Ground-state bootstrap of a Kerr oscillator with two- and four-photon driving

A bosonic mode a has, with no cut-off on the number of quanta,
  H = a†²a² − a†a + 0.25(a†² + a²) − 0.1(a†⁴ + a⁴) + 0.25(a†²a + a†a²).
Bound its lowest eigenvalue E₀ on both sides.

Bounds, including derived ones, are rounded outwards (lower ones down, upper ones up). Widths, growth factors and percentages come from the printed numbers, and keep two significant digits.

Means are taken in a ground state, averaged over complex conjugation, so they are real. The equation of motion is
  [a, H] = −0.4a†³ + 2a†a² + 0.5a†a + 0.25a² + 0.5a† − a
For y(m, n) = ⟨a†ᵐaⁿ⟩, stationarity is the recursion
  0.4n y(m + 3, n − 1) + 2(m − n) y(m + 1, n + 1) − 0.4m y(m − 1, n + 3) + 0.25(m − 2n) y(m + 1, n) + 0.25(2m − n) y(m, n + 1) + 0.6n(n − 1) y(m + 2, n − 2) − 0.5n y(m + 1, n − 1) + (m − n)(m + n − 2) y(m, n) + 0.5m y(m − 1, n + 1) − 0.6m(m − 1) y(m − 2, n + 2) − 0.25n(n − 1) y(m, n − 1) + 0.25m(m − 1) y(m − 1, n) + 0.4n(n − 2)(n − 1) y(m + 1, n − 3) − 0.25n(n − 1) y(m, n − 2) + 0.25m(m − 1) y(m − 2, n) − 0.4m(m − 2)(m − 1) y(m − 3, n + 1) + 0.1n(n − 3)(n − 2)(n − 1) y(m, n − 4) − 0.1m(m − 3)(m − 2)(m − 1) y(m − 4, n) = 0
Some of its first cases, as ⟨[O, H]⟩ = 0, are
  O = a: −0.4⟨a³⟩ + 2⟨a†a²⟩ + 0.25⟨a²⟩ + 0.5⟨a†a⟩ − 0.5⟨a⟩ = 0
  O = a²: 3.2⟨a†a³⟩ + 0.5⟨a³⟩ + ⟨a†a²⟩ − 1.2⟨a²⟩ + ⟨a†a⟩ + 0.5⟨a⟩ + 0.5 = 0
  O = a†a²: 0.4⟨a⁵⟩ − 0.8⟨a†a⁴⟩ + 2⟨a†²a³⟩ + 0.75⟨a†²a²⟩ − 1.7⟨a³⟩ + 2⟨a†a²⟩ + 0.5⟨a†a⟩ + 0.5⟨a⟩ = 0
  O = a³: 6⟨a†a⁴⟩ − 1.2⟨a†²a³⟩ + 0.75⟨a⁴⟩ + 1.5⟨a†a³⟩ + 3⟨a³⟩ − 2.1⟨a†a²⟩ + 1.5⟨a²⟩ − 0.9⟨a⟩ = 0
No operator lowers the ground energy, so ⟨O†[H, O]⟩ ≥ 0:
  O = a: 0.4⟨a⁴⟩ − 2⟨a†²a²⟩ − 0.75⟨a†a²⟩ − 0.5⟨a²⟩ + ⟨a†a⟩ ≥ 0
  O = a†: −0.4⟨a⁴⟩ + 2⟨a†²a²⟩ + 0.75⟨a†a²⟩ + 0.5⟨a²⟩ + 3⟨a†a⟩ + ⟨a⟩ − 1 ≥ 0
  O = a†a: 1.6⟨a⁴⟩ − 0.25⟨a†a²⟩ − ⟨a²⟩ ≥ 0
  O = a²: 0.8⟨a†a⁵⟩ − 4⟨a†³a³⟩ − 1.5⟨a†²a³⟩ + 1.2⟨a⁴⟩ − ⟨a†a³⟩ − 0.5⟨a†a²⟩ − 0.5⟨a²⟩ ≥ 0
  O = a†²: −0.8⟨a†a⁵⟩ + 4⟨a†³a³⟩ + 1.5⟨a†²a³⟩ − 2.8⟨a⁴⟩ + ⟨a†a³⟩ + 24⟨a†²a²⟩ + 7.5⟨a†a²⟩ + 2.5⟨a²⟩ + 24⟨a†a⟩ + 6⟨a⟩ ≥ 0

For a short certificate, H equals −1.5 + v†Gv, where the positive pivots of G's Gaussian elimination show that it is a sum of squares:
  v = (a², a†a, a†², a, a†, 1), G = [0.3736, −0.0692, −0.1, 0.135, 0.0334, 0.229; −0.0692, 0.595, 0.0692, 0.00701, 0.107, −0.899; −0.1, 0.0692, 0.0314, −0.0334, 0.00099, −0.136; 0.135, 0.00701, −0.0334, 0.0518, 0.0186, 0.0365; 0.0334, 0.107, 0.00099, 0.0186, 0.0256, −0.14548; 0.229, −0.899, −0.136, 0.0365, −0.14548, 1.4116], pivots ≈ 0.37, 0.58, 2.2×10⁻⁴, 0.0012, 5.0×10⁻⁴, 0.0099
So E₀ ≥ −1.5. With squares only, the optimum has ⟨(a†a − 1)(a†a − 2)⟩ = −0.14, which no whole number of quanta allows. Imposing (a†a − 1)(a†a − 2) ≥ 0 and (a†a − 2)(a†a − 3) ≥ 0, chosen near the mean number of quanta that diagonalization gives, closes 12% of its distance from the best upper bound found below.

By themselves, squares O†O with O above degree 2 add nothing, since their leading terms can't cancel. They count in the rows that impose both ⟨O†O⟩ ≥ 0 and ⟨O†[H, O]⟩ ≥ 0, which do not use the products. The table has the least and greatest ⟨H⟩ that the constraints allow, for all O up to a degree, from exactly checked semidefinite duals. The width between them is relative to 0.545, the best upper bound's gain over the best coherent state, whose energy is about −0.726.

constraints | free moments | lower | upper | width | seconds
squares only | 8 | −1.485 | none | — | 0.02
squares and such products | 8 | −1.459 | none | — | 0.03
both, degree 2 | 9 | −1.485 | −0.271 | 2.2 | 0.04
both, degree 3 | 12 | −1.315 | −0.649 | 1.2 | 0.07
both, degree 4 | 15 | −1.27093034 | −1.2637 | 0.013 | 0.1
both, degree 5 | 18 | −1.270929892 | −1.2709238 | 1.1×10⁻⁵ | 0.2
both, degree 6 | 21 | −1.270929892 | −1.270929891 | 1.8×10⁻⁹ | 0.6

A trial state with 70 oscillator states gives E₀ ≤ −1.270929891. With constraints left out at degree 4, each bound's distance from the opposite end of the best interval, [−1.270929892, −1.270929891], grows by the factor in brackets:

restriction | lower | upper
O above degree 2 only annihilates | −1.350 (×1.8×10⁵) | −0.343 (×130)
O above degree 2 has at most one creation operator | −1.337 (×1.5×10⁵) | −0.359 (×130)
⟨O†[H, O]⟩ ≥ 0 only to degree 3, stationarity kept | −1.2709316 (×3.8) | −1.252 (×2.6)
⟨O†O⟩ only to degree 3 | −1.314 (×96000) | −0.792 (×66)

With ⟨H⟩ at most the trial state's energy, the constraints bound other means, beside uncertified values.

mean of | certified at degree 4 | an optimum with squares only
a†a | [1.13317, 1.13319] | 1.58
a†²a² | [0.41911, 0.41913] | 1.02
a† + a | [−0.47549, −0.47548] | −0.74
a†² + a² | [−0.80923, −0.80921] | −0.42

The best coherent state, rounded to a = −0.1 + i, gives E₀ ≤ −0.723. On the Fock states |0⟩, |1⟩, |2⟩, |3⟩, |5⟩,
  H = [0, 0, 0.25√2, 0, 0; 0, −1, 0.25√2, 0.25√6, −0.2√30; 0.25√2, 0.25√2, 0, 0.5√3, 0; 0, 0.25√6, 0.5√3, 3, 0.5√5; 0, −0.2√30, 0, 0.5√5, 15],
and the vector (0.06, 1, −0.22, −0.12, 0.08) gives E₀ ≤ −1.233. The ratio ⟨a†²a²⟩/⟨a†a⟩² is in [0.3263, 0.3265], so the number distribution is narrower than Poisson's.